Order of two Bloch levels at Γ in an orthorhombic lattice with space group Pnma

A particle in the infinite continuum has H = −∇² + V, with

V = −2.5 C₁ + 2 C₂ − 2.5 C₃
C₁ = cos x cos z
C₂ = sin y sin z
C₃ = sin 2x sin y

The coordinates are the phases bᵢ·r of the cell's reciprocal basis, so ∇² = ∂x² + 1.5∂y² + 2∂z², with energies in units of ħ²b₁²/2m. Reciprocal vectors G = (h, j, l) have integer entries, and |G|² = h² + 1.5j² + 2l².

At Bloch vector k = (0, 0, 0), sector A is even under (x, y, z) → (x, −y + π, z), and odd under (−x + π, y + π, z + π) and (x + π, y, −z + π). Sector B is even under (−x + π, y + π, z + π), and odd under (x + π, y, −z + π) and (x + π, −y + π, −z + π). Bound their lowest levels, E_A and E_B, and Δ = E_B − E_A.

Bounds are rounded outwards (lower ones down, upper ones up). Percentages and bounds on Δ come from the printed numbers.

Term by term V ≥ −(2.5×1 + 2×1 + 2.5×1) = −7, and subdividing the cell proves V ≥ v = −5.24.

Sector A has symmetrized waves of kinetic energy 1, 2, 2.5, …, of which nine are needed.

function | kinetic energy t | mean square
f₁ = cos x | 1 | 1/2
f₂ = cos z | 2 | 1/2
f₃ = sin x sin y | 2.5 | 1/4
f₄ = cos x sin y sin z | 4.5 | 1/8
f₅ = cos 2x cos z | 6 | 1/4
f₆ = sin 2x sin y cos z | 7.5 | 1/8
f₇ = cos x cos 2z | 9 | 1/4
f₈ = sin y sin 2z | 9.5 | 1/4
f₉ = sin 3x sin y | 10.5 | 1/4

C₁f₁ = (1/2) f₂ + (1/2) f₅
C₂f₁ = f₄
C₃f₁ = (1/2) f₃ + (1/2) f₉
Vf₁ = −1.25 f₂ − 1.25 f₃ + 2 f₄ − 1.25 f₅ − 1.25 f₉
C₁f₂ = (1/2) f₁ + (1/2) f₇
C₂f₂ = (1/2) f₈
C₃f₂ = f₆
Vf₂ = −1.25 f₁ − 2.5 f₆ − 1.25 f₇ + f₈

So f₁ has energy θ = 1, and squared couplings (after normalization) w₂ = 1.25² = 1.5625, w₃ = 1.25²/2 = 0.78125, w₄ = 2²/4 = 1, w₅ = 1.25²/2 = 0.78125 and w₉ = 1.25²/2 = 0.78125. Orthogonal to f₁ and f₂, H ≥ t + v ≥ 2.5 − 5.24 = −2.74. So E = −3.01 is a lower bound if the Schur complement of H − E on f₁ and f₂ is nonnegative. Each other function lowers that by at most the product of its couplings over t + v − E, which leaves 1/2 × [[a, b], [b, c]], with
a = 4.01 − 0.78125/0.27 − 1/2.27 − 0.78125/3.77 − 0.78125/8.27 ≥ 0.374
c = 5.01 − 1.5625/5.27 − 0.78125/6.77 − 0.5/7.27 ≥ 4.529
b = −1.25
As a > 0 and ac ≥ b², E_A ≥ −3.01. From above, f₁ + u f₂ has energy (1 − 2.5 u + 2 u²)/(1 + u²), and u = 0.68 gives E_A ≤ 0.16.

Sector B starts at t = 1, 2.5, 3, …, of which twelve are needed.

function | t | mean square
g₁ = sin x | 1 | 1/2
g₂ = cos x sin y | 2.5 | 1/4
g₃ = cos x sin z | 3 | 1/4
g₄ = sin y cos z | 3.5 | 1/4
g₅ = sin x sin y sin z | 4.5 | 1/8
g₆ = sin 2x cos z | 6 | 1/4
g₇ = sin x cos 2y | 7 | 1/4
g₈ = cos 2x sin y cos z | 7.5 | 1/8
g₉ = sin 3x | 9 | 1/2
g₁₀ = cos x cos 2y sin z | 9 | 1/8
g₁₁ = cos 3x sin y | 10.5 | 1/4
g₁₂ = sin 3x cos 2y | 15 | 1/4

C₁g₁ = (1/2) g₆
C₂g₁ = g₅
C₃g₁ = (1/2) g₂ − (1/2) g₁₁
Vg₁ = −1.25 g₂ + 2 g₅ − 1.25 g₆ + 1.25 g₁₁
C₁g₂ = (1/2) g₄ + (1/2) g₈
C₂g₂ = (1/2) g₃ − (1/2) g₁₀
C₃g₂ = (1/4) g₁ − (1/4) g₇ + (1/4) g₉ − (1/4) g₁₂
Vg₂ = −0.625 g₁ + g₃ − 1.25 g₄ + 0.625 g₇ − 1.25 g₈ − 0.625 g₉ − g₁₀ + 0.625 g₁₂

Here θ = 1, and w₂ = 1.25²/2 = 0.78125, w₅ = 2²/4 = 1, w₆ = 1.25²/2 = 0.78125 and w₁₁ = 1.25²/2 = 0.78125. Keeping g₁ and g₂, with E = −2.63 below 3 − 5.24:
a = 3.63 − 1/1.89 − 0.78125/3.39 − 0.78125/7.89 ≥ 2.771
c = 2.565 − 0.5/0.39 − 0.78125/0.89 − 0.1953125/4.39 − 0.390625/4.89 − 0.640625/6.39 − 0.1953125/12.39 ≥ 0.164
b = −0.625
As a > 0 and ac ≥ b², E_B ≥ −2.63. From above, g₁ + u g₂ has energy (1 − 1.25 u + 1.25 u²)/(1 + 0.5 u²), and u = 0.65 gives E_B ≤ 0.60.

So far −2.79 ≤ Δ ≤ 3.61, which leaves the order open. Now let P project on a sector's n functions of least kinetic energy, listed above or not. Ritz's upper bound ignores the rest. Schur's lower bound keeps the couplings to them, but lowers V to −5.24 among them. Aronszajn's lowers W = V + 5.24 ≥ 0 to WP(PWP)⁻¹PW, and also bounds the second level, which Temple's inequality needs.

sector | n | Ritz (upper) | Schur | Aronszajn | Temple | (upper − best lower)/splitting | time
A | 1 | 1.00 | −3.72 | −3.32 | no bound | 1182% | 6 ms
A | 3 | −0.06 | −2.49 | −2.27 | no bound | 605% | 8 ms
A | 7 | −0.36 | −0.84 | −0.75 | −1.56 | 107% | 7 ms
A | 16 | −0.575 | −0.608 | −0.605 | −0.730 | 8.2% | 9 ms
A | 36 | −0.5955 | −0.5969 | −0.5969 | −0.6085 | 0.38% | 13 ms
A | 80 | −0.596646 | −0.596660 | −0.596659 | −0.596872 | 0.0036% | 25 ms
A | 176 | −0.59665758 | −0.59665759 | −0.59665760 | −0.59665777 | 2.7×10⁻⁶% | 91 ms
B | 1 | 1.00 | −2.99 | −2.80 | no bound | 1040% | 7 ms
B | 3 | 0.51 | −2.20 | −1.84 | no bound | 643% | 6 ms
B | 7 | −0.03 | −0.45 | −0.38 | −1.49 | 96% | 8 ms
B | 17 | −0.194 | −0.249 | −0.242 | −0.489 | 13% | 8 ms
B | 38 | −0.2302 | −0.2316 | −0.2315 | −0.2460 | 0.36% | 14 ms
B | 84 | −0.2312770 | −0.2312859 | −0.2312857 | −0.2314678 | 0.0024% | 37 ms
B | 185 | −0.23128485 | −0.23128487 | −0.23128487 | −0.23128511 | 5.5×10⁻⁶% | 0.2 s

Hence 0.36537271 ≤ Δ ≤ 0.36537274, and A is lower. Among all the levels at this k (uncertified), E_A is band 2 and E_B is band 3.

First-order perturbation theory gives Δ = 0, missing the splitting. Second order gives 1 − 1.5625/1 − 0.78125/1.5 − 1/3.5 − 0.78125/5 − 0.78125/9.5 ≈ −1.608 for A, which is provably too low, by about 277% of |Δ|. For B it gives 1 − 0.78125/1.5 − 1/3.5 − 0.78125/5 − 0.78125/9.5 ≈ −0.045, which is provably too high, by about 51% of |Δ|.

Against E_A ≈ −0.597, at n = 7 the Ritz value, −0.367, is 0.230 too high and the Schur bound, −0.838, is 0.241 too low. The omitted part of the state has mean kinetic energy 8.9 and mean potential −1.5 (uncertified), where the bound assumes −5.24. Giving every omitted function the least of their kinetic energies, 7.5, makes the Schur bound −0.997, which multiplies its error by 1.7. Using the floor −7 instead makes the Schur bound −1.202, which multiplies its error by 2.5.